Weighted clusters for a compass-type model on the triangular kagome lattice, K = (1, 1, 1)

Spins 1/2 with Pauli matrices σ = (X, Y, Z) sit on the infinite triangular kagome lattice (a kagome lattice with a small triangle set into each triangle). Its 2D cell has nine sites (A1 to A3, B1 to B6), and B3(0,1) is B3 shifted by (0,1) cells. Each cell's 18 bonds form three symmetry classes:
class 1, K₁ = 1: x-bonds A1–B1, A1–B3(0,1), A2–B4, A2–B5, A3–B2, A3–B6(1,0) (making three-site paths)
class 2, K₂ = 1: y-bonds A1–B6(0,1), A2–B3, A3–B4(1,0); z-bonds A1–B2, A2–B1, A3–B5 (making three-site paths)
class 3, K₃ = 1: x-bonds B1–B2, B1–B5, B2–B5, B3–B4, B3–B6, B4–B6 (making triangles)
H = Σ K σᵞᵢσᵞⱼ counts each bond once. Here γ is the bond's own axis. Bound the ground-state energy per site, e.

Bounds are rounded outwards (lower ones down, upper ones up). Gaps and percentages come from the printed numbers.

Let k₁, k₂, k₃ be the means of ⟨σᵞσᵞ⟩ over each class. Then e = (2/3)k₁ + (2/3)k₂ + (2/3)k₃. A symmetry that permutes the bonds' axes permutes X, Y and Z with them, by a rotation that includes time reversal if the permutation is odd. A site's half of its bonds splits by axis into anticommuting sums, with norms (1, 0.5, 0.5) at A1 and (1.5, 0.5) at B1. Their squares add, so e ≥ −(1/3)√(1² + 0.5² + 0.5²) − (2/3)√(1.5² + 0.5²) ≥ −1.4624.

Any state bounds e from above. These repeat a unit along the given cell vectors, perhaps with commuting or disjoint gates on top, so that interval arithmetic can evaluate them on the infinite lattice.
optimized unit | repeated by | e ≤
nine unentangled spins | (1,0) (0,1) | −0.8888
nine spins with 18 commuting gates exp(−iθSᶻSᶻ), one a bond, in local axes | (1,0) (0,1) | −0.9821
one 14-site and one 13-site cluster | (1,0) (1,−3) | −0.9585
one 16-site and one 11-site cluster joined by four 4-site and one 3-site gate | (1,1) (1,−2) | −0.9841

For Anderson's cluster bound, spread one cell's total couplings, 6 for k₁, 6 for k₂ and 6 for k₃, over the matching terms in a cluster, to make an operator W. Averaged over its symmetry copies, ⟨W⟩ = 9e in the ground state, so e ≥ λ/9 for its lowest eigenvalue λ. The weights can be tuned, and other terms added with weights that cancel over equivalent places, since neither changes that average. These are six of 47 clusters tried with tuned weights, each the best trade-off of bound and simplicity in its size range, except II, picked as a weaker contrast:
I, B1 with three of its four neighbours and one further site: B1, B5, B2, A1, B6(0,1)
II, a class-3 triangle with its three neighbours: B1, B2, B5, A1, A2, A3
III, B1 with its four neighbours and two further sites: B1, B5, B2, A2, A1, B6(0,1), B3
IV, a class-3 triangle with its three neighbours and three further sites: B1, B2, B5, A1, A2, A3, B3, B4(1,0), B6(0,1)
V, B1 with its four neighbours and six further sites: B1, B5, B2, A2, A1, A3, B4, B3, B6(0,1), B3(0,1), B4(1,0)
VI, a class-3 triangle with its three neighbours and six further sites: B1, B2, B5, A1, A2, A3, B3, B4(1,0), B6(0,1), B4, B3(0,1), B6(1,0)

The table has certified lower bounds on e, with the number of free weights in brackets. The gap is from a row's best bound to the best trial state's energy, relative to that energy's magnitude, 0.9841.
cluster | sites | bonds by class | equal weights | tuned weights | added pair terms | added four-site terms | gap | seconds
I | 5 | 1+2+3 | −1.0388 | −1.0296 (3) | −1.0296 (10) | none free | 4.6% | 0.1
II | 6 | 3+3+3 | −1.0681 | none free | none free | none free | 8.5% | <0.1
III | 7 | 2+4+3 | −1.0255 | −1.0078 (6) | −1.0049 (31) | not run | 2.1% | 0.4
IV | 9 | 3+6+3 | −1.0087 | −1.0002 (1) | −0.9989 (4) | not run | 1.5% | 0.3
V | 11 | 5+6+5 | −1.1837 | −0.9928 (13) | −0.9920 (113) | not run | 0.80% | 23
VI | 12 | 6+6+6 | −1.2119 | −0.9924 (3) | −0.9920 (14) | not run | 0.80% | 6
On V, tuned weights close 96% of the gap from −1.1837 and added pair terms 0.40%. The 5 sites of I beat the 6 of II by 0.0385.

Number the sites of V from 1 to 11. Each row's terms share its weight evenly.
for | terms | equal weight | mean in a ground state of that W | tuned weight
k₁ | 1–5 | 1.2 | −0.902 | 1.8
k₁ | 2–4 | 1.2 | −0.889 | 1.89
k₁ | 3–6 | 1.2 | −0.676 | 1.89
k₁ | 4–7 | 1.2 | −0.945 | 0.16
k₁ | 5–10 | 1.2 | −0.915 | 0.26
k₂ | 1–4 | 1 | −0.177 | 1.34
k₂ | 2–6 | 1 | −0.354 | 1.31
k₂ | 3–5 | 1 | −0.300 | 1.38
k₂ | 4–8 | 1 | −0.270 | 0.68
k₂ | 5–9 | 1 | −0.259 | 0.68
k₂ | 6–11 | 1 | −0.623 | 0.61
k₃ | 1–2 | 1.2 | −0.921 | 2
k₃ | 1–3 | 1.2 | −0.935 | 2
k₃ | 2–3 | 1.2 | 0.885 | 2
k₃ | 7–8 | 1.2 | −0.962 | 0
k₃ | 9–10 | 1.2 | −0.966 | 0
Equal weights let k₃ be −0.966 on 9–10 but 0.885 on the equivalent 2–3. Tuning gives these two terms the weights 0 and 2.0, and both means become −0.321 in a mixture of the tuned W's lowest states. With these rounded weights, interval Cholesky factorization proves W ≥ −8.9369, so e ≥ −0.9930. The table's −0.9928 comes from a separate certificate, with the weights tuned to seven decimals.

The best lower bound is the table's entry for V with added pair terms, whose certificate isn't printed. So −0.9920 ≤ e ≤ −0.9841, which is 0.0953 to 0.1032 below the unentangled state's −0.8888. Diagonalizing 9 sites with periods (1,0) (0,1) gives an uncertified −0.9844.
uncertified mean | optimum of cluster V | best trial state | difference × coefficient in e
k₁ | −0.8501 | −0.8746 | −0.0163
k₂ | −0.3172 | −0.2822 | 0.0233
k₃ | −0.3206 | −0.3194 | 0.0008
The last column adds up to 0.0078, which differs from cluster V's gap of 0.0079 owing to rounding.

Retuning cluster V, without added terms, at other values of K₃ gives these bounds, beside its uncertified means:
K₃ | e ≥ | k₁ | k₂ | k₃
0.25 | −0.8353 | −0.83 | −0.35 | −0.31
0.5 | −0.8869 | −0.84 | −0.34 | −0.31
0.75 | −0.9395 | −0.84 | −0.33 | −0.32
1.25 | −1.0465 | −0.85 | −0.32 | −0.32
1.5 | −1.1006 | −0.85 | −0.31 | −0.33
2 | −1.2094 | −0.86 | −0.30 | −0.33
Used as a trial state at another K₃, the original ground state has energy e + ((2/3)k₃)(K₃ − 1), which can't be below that row's bound. Since e ≤ −0.9841, K₃ = 2 gives k₃ ≥ (−1.2094 + 0.9841)/(2/3) ≥ −0.338 and K₃ = 0.25 gives k₃ ≤ (−0.8353 + 0.9841)/(−0.5) ≤ −0.297.